A moment bootstrap for the spinless t–V model on a branched chain with three sites per cell at n = 1/3

Spinless fermions move on an infinite one-dimensional lattice with sites A, B and C in each cell. Each cell's bonds, with the far end's cell offset in brackets, are of two types:
  α: A–C, B–C
  β: C–C(1)
Coordination numbers are 1 for A and B, and 4 for C.

  H = Σ_bonds [−t T_ij + V n_i n_j],

with T_ij = c†_i c_j + h.c. and n_i = c†_i c_i. Here t = 1 and V = 3. There are n = 1/3 fermions per site, or 1 per cell, and e is the ground-state energy per site. Which families of operators raise the lower bound on e most?

Bounds on e are rounded outwards (lower ones down, upper ones up). Gaps and percentages come from the rounded bounds.

For any operators O_a, the matrix ⟨O_a† O_b⟩ is positive semidefinite. The expectation values (moments) of a ground state averaged over the symmetries of H obey this. So the least energy of all symmetric moments that do, and that have the given density, is a lower bound, which a sum of squares certifies. Sites are named by position, so B1 is site B of cell 1. The equations of motion
  [c(A0), H] = −c(C0) + 3 n(C0) c(A0),
  [c(C1), H] = −[c(C0) + c(A1) + c(B1) + c(C2)] + 3 [n(C0) + n(A1) + n(B1) + n(C2)] c(C1)
suggest which O to try.

Positive density matrices on single bonds, kept throughout, give e ≥ −0.80474. At that optimum the amplitudes g = ⟨c†_i c_j⟩ around site C have Σg² = 2 × 0.3536² + 2 × 0.5000² ≈ 0.750, above Pauli's limit ⟨n⟩(1 − ⟨n⟩) = 0.500 × 0.500 ≈ 0.250. Operators are taken from windows: those of radius 0 to 7, counted in bonds, around the sites C0 C1 hold 2, 8, 14, 20, 26, 32, 38 and 44 sites. Taking as O every c_i and c†_i in the largest window gives −0.52572. With windows of radius 0, 1, 2, 3, 5 and 7 this bound is −0.80474, −0.52705, −0.52579, −0.52573, −0.52572 and −0.52572.

Upper bounds come from trial states. Uncorrelated sites, filled at random, have energy 1/3. A Hartree–Fock state with about equal densities on equivalent sites gives e ≤ −0.37129. A matrix-product state of bond dimension 16 gives e ≤ −0.38913. A gap is the distance from a lower bound to −0.38913, relative to the energy 1/3 + 0.38913 ≈ 0.72246 gained over the uncorrelated sites.

Each round now tries every remaining family and keeps the best. One-site operators fill the window of radius 6, and the others that of radius 5, which has 31 bonds. Here a pair i, j is a bond; a triple i, j, k is any three connected sites; l is two bonds from i; ñ_i = n_i − ½. Adjoints are included. The 6-site ρ is the density matrix of the sites A0 B0 C0 A1 B1 C1. A ground state also has ⟨[H, O]⟩ = 0, which is tried for number-conserving O of low degree whose equation needs no new moments. Trials above a size limit were skipped. Each entry is the rise of the rounded lower bound, in percent of the distance 0.13659 from −0.52572 to the upper bound, and 0 stands for anything under 0.05.
family | new moments at first | round 1 | round 2 | round 3 | round 4
{n_i, c†_i c_j} | 176 | 39.7 | 2.9 | 0.3 | kept
c_i c_j | 39 | 0 | 0 | 0 | 0
ñ_i c_j | 240 | 89.1 | kept | kept | kept
ñ_i ñ_j | 39 | 0 | 0 | 0 | 0.2
c†_i c_j c_k | 1115 | 0 | not tried | not tried | not tried
ñ_i ñ_j c_k | 1203 | 54.6 | not tried | not tried | not tried
c_i c_j c_k | 140 | 0 | 0 | 0 | 0
c†_i c_l | 229 | 0 | 0.1 | 0 | not tried
c_i c_l | 116 | 0 | 0 | 0 | 0
ñ_i c_l | 606 | 0 | 9.6 | kept | kept
6-site ρ | 145 | 62.1 | 4.4 | 0 | 0.1
⟨[H, O]⟩ = 0 | 0 | no equations | 0.4 | 0 | 0
Once ñ_i c_j is in, the gain from ñ_i c_l grows from 0% to 9.6%. Most of what 6-site ρ offered in round 1 is also supplied by ñ_i c_j. Most of what {n_i, c†_i c_j} offered in round 1 is also supplied by ñ_i c_j.

In the ladder each row adds to those above it. The last columns are some uncertified means at one optimum. Sums and limits use their unrounded values.
added | moments | largest matrix | seconds for this solve alone | lower bound | gap | T_ij on α | n_i n_j on α | T_ij on β | n_i n_j on β | Σg² | Pauli's limit
bonds only | 6 | 2 | <0.1 | −0.80474 | 58% | 0.707 | 0.000 | 1.000 | 0.000 | 0.750 | 0.250
c_i | 61 | 44 | <0.1 | −0.52572 | 19% | 0.637 | 0.000 | 0.303 | 0.000 | 0.249 | 0.250
ñ_i c_j | 301 | 106 | 0.5 | −0.40408 | 2.1% | 0.566 | 0.003 | 0.203 | 0.034 | 0.181 | 0.218
ñ_i c_l | 1226 | 226 | 8 | −0.39098 | 0.26% | 0.594 | 0.007 | 0.163 | 0.046 | 0.190 | 0.212
{n_i, c†_i c_j} | 1379 | 226 | 9 | −0.39053 | 0.19% | 0.595 | 0.007 | 0.163 | 0.047 | 0.190 | 0.211
ñ_i ñ_j | 1500 | 226 | 13 | −0.39020 | 0.15% | 0.596 | 0.007 | 0.163 | 0.048 | 0.191 | 0.211

From the bound −0.39020 after round 4, leaving out ñ_i c_j costs 0.02600; c_i costs 0.00893; ñ_i c_l costs 0.00573; {n_i, c†_i c_j} costs 0.00078; ñ_i ñ_j costs 0.00033.

Result: −0.39020 ≤ e ≤ −0.38913, a gap of 0.15%. The best mean-field energy found, −0.37129, is too high by 0.01784 to 0.01891.